Two bosons on a ring with a sideways force

Two bosons (ħ = m = 1) move in the continuum on a ring of circumference 8, with −4 ≤ x ≤ 4, in the potential v(x) = −2 cos(πx/4). They have the softened dipolar repulsion w(r) = 1/(r² + 0.5625)^(3/2) along the chord r = (8/π)|sin(πΔx/8)|. E is the lowest level without flux. What does a flux Φ of half a quantum do?

Bounds, including those on w and one-particle levels, are rounded outwards (lower ones down, upper ones up). Gaps come from the printed numbers.

The lowest one-particle levels are:
Φ | orbital | free wavenumber | energy to first order in v | certified at least
0 | 1 | 0 | 0 + 0 | −1.465
0 | 2, 3 | ±(1/4)π | 0.308 + 0 ± 0 | −0.438, 0.490
0 | 4, 5 | ±(1/2)π | 1.234 + 0 ± 0 | 1.336, 1.836
½ | 1, 2 | ±(1/8)π | 0.077 + 0 ± 1.000 | −1.465, −0.438
Dropping w gives E ≥ −2 × 1.465 = −2.930, and w ≥ w(8/π) ≥ 0.053 raises that to −2.877.

A preliminary trial state gives E ≤ −2. Bazley's inequality w ≥ P[P(w + c)⁻¹P]⁻¹P − c holds for any projection P and shift c > 0. If P keeps the orbital products with energy under the cutoff −2 + c, all others stay at or above −2, and a finite matrix gives the bound. For the orbitals (1,1) alone, ⟨w⟩ ≈ 1.140 would become 1/0.5339 − 1 ≈ 0.873 at c = 1. The cutoff −1 keeps (1,1) and (1,2), where 1/(w + 1) ≈ [[0.534, 0], [0, 0.545]]. From unrounded entries and orbital energies, H becomes [[−2.0563, 0], [0, −1.0658]], which gives −2.057. The best trial state's main configurations in the first eight orbitals have these uncertified weights.
orbitals | energy | in that matrix's lowest state | in the best trial state
(1,1) | −2 × 1.465 = −2.930 | 1.0000 | 0.8993
(1,3) | −1.465 + 0.490 = −0.975 | left out | 0.0504
(2,2) | −2 × 0.438 = −0.876 | left out | 0.0438
(2,4) | −0.438 + 1.336 = 0.898 | left out | 0.0024
(3,3) | 2 × 0.490 = 0.980 | left out | 0.0014
(1,5) | −1.465 + 1.836 = 0.371 | left out | 0.0011
(3,5) | 0.490 + 1.836 = 2.326 | left out | 0.0003
all others | – | under 0.0005 | 0.0013

Rayleigh–Ritz gives upper bounds, and gaps are relative to w's effect, 0.929.
c | cutoff | states | lower | upper | gap | time
1 | −1 | 2 | −2.06 | −1.78 | 30% | 30 ms
2 | 0 | 5 | −2.021 | −1.974 | 5.1% | 30 ms
5 | 3 | 17 | −2.0035 | −1.9961 | 0.80% | 40 ms
10 | 8 | 44 | −2.0013 | −2.0000 | 0.14% | 40 ms
30 | 28 | 153 | −2.000943 | −2.000926 | 0.0018% | 70 ms
So −2.000943 ≤ E ≤ −2.000926. The trial state has ⟨w⟩ ≈ 0.711 and largest natural occupations 1.896, 0.093, 0.010, under 0.001.

The same method encloses the other state.
state | bound without w | main orbitals and weight | lower | upper | minus E
lowest level at Φ = ½ | −2.930 | (1,1), 90% | −2.000792 | −2.000775 | [0.000134, 0.000168]
The flux raises the ground state by between 0.000134 and 0.000168.

Other repulsions give:
w | ground state at Φ = 0 | at Φ = ½ | shift
0.1/(r² + 0.5625)^(3/2) | [−2.81735, −2.81734] | [−2.81733, −2.81732] | [0.00001, 0.00003]
0.25/(r² + 0.5625)^(3/2) | [−2.65690, −2.65688] | [−2.65687, −2.65686] | [0.00001, 0.00004]
0.5/(r² + 0.5625)^(3/2) | [−2.41071, −2.41069] | [−2.41066, −2.41064] | [0.00003, 0.00007]
1.5/(r² + 0.5625)^(3/2) | [−1.69319, −1.69317] | [−1.69285, −1.69283] | [0.00032, 0.00036]